Lehmann's bounds on three ³B₂ levels of He₂H³⁺ (isosceles triangle with apex angle 90°, R = 0.8 bohr)

Two electrons move in the continuum around fixed nuclei: He(1) and He(2) are each a distance R from H, at an angle of 90°, where R = 0.8. In atomic units Ĥ = h₁ + h₂ + 1/r₁₂, with h = −∇²/2 − 2/r_He(1) − 1/r_H − 2/r_He(2). Energies omit the nuclear repulsion, 2·2/0.8 + 4/1.131 ≈ 8.54. The point group is C2v, with He(1) at (0, 0.57, −0.11), H at (0, 0, 0.45) and He(2) at (0, −0.57, −0.11). In the sector ³B₂ (transforming like y), the levels are E₀ ≤ E₁ ≤ …, with each multiplet counted once. Enclose the lowest few together.

Energy bounds are rounded outwards (lower ones and ρ down, upper ones up), and certified gaps are rounded up. Heights above E₀ and their percentages come from the printed bounds.

The states of h below −0.59 are counted by the eigenvalues above 1 of its Birman–Schwinger kernel. Expanding that in 1950 Sturmians, with a bound on the rest, shows that eigenvalue number 31 is at most 0.954, so there are only 30: 13×a₁ + 7×b₂ + 7×b₁ + 3×a₂. Gaussian orbitals |i⟩ approximate those, and 5×a₁ + 2×b₂ + a₂ + 2×b₁ more allow for correlation. Bounds on their residuals prove h ≥ Σ eᵢ|i⟩⟨i| − 0.59(1 − P), where P projects on all 40. These are the main ones used below, with their radius about the centre of charge, their mean inverse distance from each kind of centre (which shows where they sit) and their e:

orbital | √⟨r²⟩ | ⟨1/r_He(1)⟩ | ⟨1/r_H⟩ | e
1a₁ | 0.753 | 1.62 | 1.56 | −5.587
1b₂ | 1.01 | 1.58 | 1.06 | −3.755
2a₁ | 1.28 | 0.92 | 1.22 | −2.698
2b₂ | 2.5 | 0.60 | 0.53 | −1.499
3b₂ | 2.3 | 0.57 | 0.55 | −1.420
4b₂ | 4.6 | 0.32 | 0.30 | −0.820
5b₂ | 3.7 | 0.33 | 0.32 | −0.798
6b₂ | 4.5 | 0.31 | 0.30 | −0.790

Without repulsion a configuration has its bare energy, the sum of its e. A state with an electron outside P is only known to lie above −5.587 − 0.59 = −6.177, a ceiling on every bound from these orbitals. Bazley's projection restores part of the repulsion: by Cauchy–Schwarz, 1/r₁₂ is at least the operator that is (Q r₁₂ Q)⁻¹ on a set Q of configurations and 0 elsewhere, so that replacement lowers every level.

Alone in Q, a configuration is lifted by 1/⟨r₁₂⟩, which is less than its true ⟨1/r₁₂⟩, while the others stay at their bare energies. The lowest few are:

sector | configuration | bare | ⟨r₁₂⟩ | bare + 1/⟨r₁₂⟩ | ⟨1/r₁₂⟩
³B₂ | 1a₁ 1b₂ | −5.587 − 3.755 = −9.342 | 1.374 | −8.61 | 0.833
³B₂ | 1a₁ 2b₂ | −5.587 − 1.499 = −7.086 | 2.410 | −6.67 | 0.498
³B₂ | 1a₁ 3b₂ | −5.587 − 1.420 = −7.007 | 2.245 | −6.56 | 0.532
³B₂ | 1b₂ 2a₁ | −3.755 − 2.698 = −6.453 | 1.542 | −5.80 | 0.759
³B₂ | 1a₁ 4b₂ | −5.587 − 0.820 = −6.407 | 4.382 | −6.18 | 0.291
³B₂ | 1a₁ 5b₂ | −5.587 − 0.798 = −6.385 | 3.572 | −6.11 | 0.323
³B₂ | 1a₁ 6b₂ | −5.587 − 0.790 = −6.377 | 4.312 | −6.15 | 0.298

That projection supplies a ρ ≤ Eₙ. Take the lowest n Ritz functions ψ of K correlated Gaussians, with upper bounds λ and residuals r = (Ĥ − λ)ψ. If their matrix of (Ĥ − x)(Ĥ − ρ) has k negative eigenvalues, then at least k levels lie between x and ρ, so Eₙ₋ₖ > x. That is Lehmann's bound. Even with half its kinetic energy, h is certified to stay above −7.6. So with T the electrons' kinetic energy and any s > 0, Ĥ + c ≥ (T + s)/2 for c = 15.2 + s/2. Dividing the product by Ĥ + c gives a weighted bound, in which (ρ + c)μ takes the place of ‖r‖² when x is near λ, for a certified μ ≥ 2⟨r|(T + s)⁻¹|r⟩. For comparison, "one by one" estimates the gap from applying that to single functions from the top down, each taking as its ρ the better of the result for the level above and Bazley's bound on it.

³B₂ has 18·9 (a₁⊗b₂) + 9·4 (b₁⊗a₂) = 198 configurations. With Q made from the lowest orbitals:

orbitals | size of Q | E₀ ≥ | E₁ ≥ | E₂ ≥ | E₃ ≥
2 | 1 | −8.615 | −7.086 | −7.007 | −6.453
3 | 2 | −8.615 | −7.086 | −7.007 | −6.407
6 | 4 | −8.597 | −7.086 | −7.007 | −6.407
9 | 13 | −8.589 | −6.666 | −6.549 | −6.407
13 | 21 | −8.588 | −6.666 | −6.548 | −6.407
30 | 112 | −8.580 | −6.655 | −6.536 | ceiling
35 | 152 | −8.571 | −6.650 | −6.527 | ceiling
40 | 198 | −8.543 | −6.636 | −6.523 | ceiling

Take n = 3, ρ = −6.177, s = 5 and c = 17.7. In brackets is each Ritz value's gap to its weighted lower bound, with both rounded outwards:

K | λ₀ | λ₁ | λ₂ | seconds
12 | −8.482 (3.664) | −6.536 (3.289) | −6.379 (2.524) | 0.4
24 | −8.516 (0.136) | −6.602 (1.566) | −6.482 (1.223) | 0.9
48 | −8.526 (0.031) | −6.622 (0.371) | −6.504 (0.400) | 2.6
96 | −8.5289 (0.0058) | −6.6271 (0.0485) | −6.510 (0.080) | 7.6
192 | −8.52941 (0.00082) | −6.6279 (0.0059) | −6.511 (0.017) | 27
384 | −8.52947 (0.00013) | −6.62801 (0.00088) | −6.5117 (0.0023) | 110

At K = 384, the certified gaps compare with the estimates from the matrix's diagonal alone:

level | ‖r‖²/(ρ − λ) | unweighted gap | μ(ρ + c)/(ρ − λ) | weighted gap | one by one
E₀ | 0.256/2.35247 ≈ 0.11 | 0.12 | 2.35×10⁻⁵·11.523/2.35247 ≈ 0.00012 | 0.00013 | 0.00014
E₁ | 0.197/0.45101 ≈ 0.44 | 0.49 | 3.41×10⁻⁵·11.523/0.45101 ≈ 0.00087 | 0.00088 | 0.0033
E₂ | 0.194/0.3347 ≈ 0.58 | 0.54 | 6.46×10⁻⁵·11.523/0.3347 ≈ 0.0022 | 0.0023 | 0.0022

level | leading configurations (uncertified) | best enclosure | height above E₀
E₀ | 1a₁ 1b₂ 99% | [−8.52960, −8.52947] | —
E₁ | 1a₁ 2b₂ 89%, 1a₁ 3b₂ 6% | [−6.62889, −6.62801] | [1.90058, 1.90159] (±0.027%)
E₂ | 1a₁ 3b₂ 87%, 1a₁ 2b₂ 5% | [−6.5140, −6.5117] | [2.01547, 2.01790] (±0.060%)